Consistent marginals for the spin-½ XY two-leg ladder

Each cell n ∈ ℤ has spins aₙ and bₙ of length ½ (ħ = 1), and

H = Σₙ [−aˣₙaˣₙ₊₁ − bˣₙbˣₙ₊₁ − 0.75 (aʸₙaʸₙ₊₁ + bʸₙbʸₙ₊₁) + 1.5 aˣₙbˣₙ + 1.125 aʸₙbʸₙ].

Bound the ground-state energy per cell, e, by requiring a cluster's density matrix to look translation invariant.

Gaps and percentages come from the printed, rounded numbers, unless stated otherwise.

On the consecutive sites a₁, b₁, a₂, b₂, a₃ (written a₁…a₃), sharing each term equally among its copies gives

K = −(1/2) (aˣ₁aˣ₂ + aˣ₂aˣ₃) − bˣ₁bˣ₂ − (3/8) (aʸ₁aʸ₂ + aʸ₂aʸ₃) − (3/4) bʸ₁bʸ₂ + (3/4) (aˣ₁bˣ₁ + aˣ₂bˣ₂) + (9/16) (aʸ₁bʸ₁ + aʸ₂bʸ₂),

whose translates add up to H. The sectors of K begin at −1.01591 for even parity of the number of steps down from all spins up and −1.01591 for odd. So e ≥ −1.0160 (bounds are verified and rounded outwards). Averaged over translations, the true state has the same reduced density matrix (marginal) on a₁b₁a₂ and a₂b₂a₃, and minimizing ⟨K⟩ under that condition raises the bound to −0.9958. To see what matters, each row below requires one more operator to have the same mean on all its copies in the cluster. Each was picked for its gain and simplicity, from up to 13 tried at that step.

operator | copies' means in the previous optimal density matrix | e ≥ | part of the full gain so far | lost if only this row is dropped (from unrounded values)
aˣₙbˣₙ | −0.204, −0.194 | −1.0139 | 10% | 24%
bʸₙaʸₙ₊₁ | −0.072, −0.048 | −1.0118 | 21% | 73%
bᶻₙaᶻₙ₊₁ | 0.006, −0.013 | −1.0088 | 36% | 65%
bˣₙaˣₙ₊₁ | −0.173, −0.152 | −1.0051 | 54% | 27%
aˣₙaˣₙ₊₁ | 0.187, 0.207 | −1.0010 | 74% | 0.5%
aʸₙbʸₙ | −0.128, −0.092 | −0.9976 | 91% | 24%
aᶻₙaᶻₙ₊₁ | −0.068, −0.080 | −0.9962 | 98% | 7%

The multipliers of these conditions add terms that cancel between translates. Rounded, they give the certificate

K′ = −0.39 aˣ₁aˣ₂ − 0.61 aˣ₂aˣ₃ − bˣ₁bˣ₂ − 0.375 aʸ₁aʸ₂ − 0.375 aʸ₂aʸ₃ − 0.75 bʸ₁bʸ₂ + 0.38 aˣ₁bˣ₁ + 1.12 aˣ₂bˣ₂ + 0.37 aʸ₁bʸ₁ + 0.755 aʸ₂bʸ₂ − 0.98 bʸ₁aʸ₂ + 0.98 bʸ₂aʸ₃ + 0.97 bᶻ₁aᶻ₂ − 0.97 bᶻ₂aᶻ₃ − 0.75 bˣ₁aˣ₂ + 0.75 bˣ₂aˣ₃ + 0.19 aᶻ₁aᶻ₂ − 0.19 aᶻ₂aᶻ₃.

The sectors of K′ begin at −0.9968 for even parity and −0.9968 for odd. So e ≥ −0.9968. The last row's −0.9962 uses the multipliers before rounding, and the full −0.9958 uses all the conditions, in separate certificates.

Matrix-product states of bond dimension χ give e ≤ −0.938 (χ = 2) and −0.951 (χ = 4 to 32). The best product state found has −0.8750, so the correlation energy is about 0.0760. The table's three lower bounds impose no condition, equal means for the terms of H, and equal marginals. The gap from the third to −0.951 is given relative to the correlation energy.

best cluster tried of each length | states | no condition | terms of H | marginals | gap | time
a₁…b₂ | 16 | −1.105 | −1.105 | −1.105 | 203% | 0.02 s
a₁…a₃ | 32 | −1.0160 | −1.0117 | −0.9958 | 59% | 0.03 s
a₁…b₃ | 64 | −1.011 | −0.988 | −0.986 | 46% | 0.04 s
a₁…a₄ | 128 | −0.982 | −0.970 | −0.966 | 20% | 0.1 s
a₁…b₄ | 256 | −0.988 | −0.967 | −0.966 | 20% | 0.9 s

Hence −0.966 ≤ e ≤ −0.951. The lower bound comes from the marginals on a₁…a₄, by a separate certificate that is not printed. On a₁…b₄, operators outside H close 6% of the gap left at −0.967.

uncertified mean (a selection) | optimum on 5 spins | on 8 | trial state
aˣₙaˣₙ₊₁ | 0.201 | 0.199 | 0.213
bˣₙbˣₙ₊₁ | 0.210 | 0.199 | 0.213
aʸₙaʸₙ₊₁ | 0.097 | 0.073 | 0.052
bʸₙbʸₙ₊₁ | 0.127 | 0.073 | 0.052
aˣₙbˣₙ | −0.199 | −0.222 | −0.233
aʸₙbʸₙ | −0.105 | −0.112 | −0.089
bʸₙaʸₙ₊₁ | −0.067 | −0.052 | −0.033
bᶻₙaᶻₙ₊₁ | −0.004 | −0.005 | −0.003

The optimum has entropy 1.07 bits on a₁…a₃ but 1.53 on a₁b₁a₂, a drop that no translation-invariant state can have. On a₁…b₄ the drop is 1.2 bits.

With coefficient g on O = aʸₙbʸₙ, equal marginals within a₁…a₄ and freshly optimized trial states with χ ≤ 16 give:

g | e ≥ | e ≤ | product state | gap | ⟨O⟩ at the optimum | in the trial state
0.28125 | −0.9095 | −0.9064 | −0.8750 | 9.9% | −0.024 | −0.021
0.5625 | −0.9201 | −0.9152 | −0.8750 | 12% | −0.051 | −0.042
1.125 | −0.966 | −0.951 | −0.8750 | 20% | −0.112 | −0.089
1.6875 | −1.045 | −1.020 | −0.875 | 17% | −0.167 | −0.167
2.25 | −1.150 | −1.128 | −0.937 | 12% | −0.202 | −0.209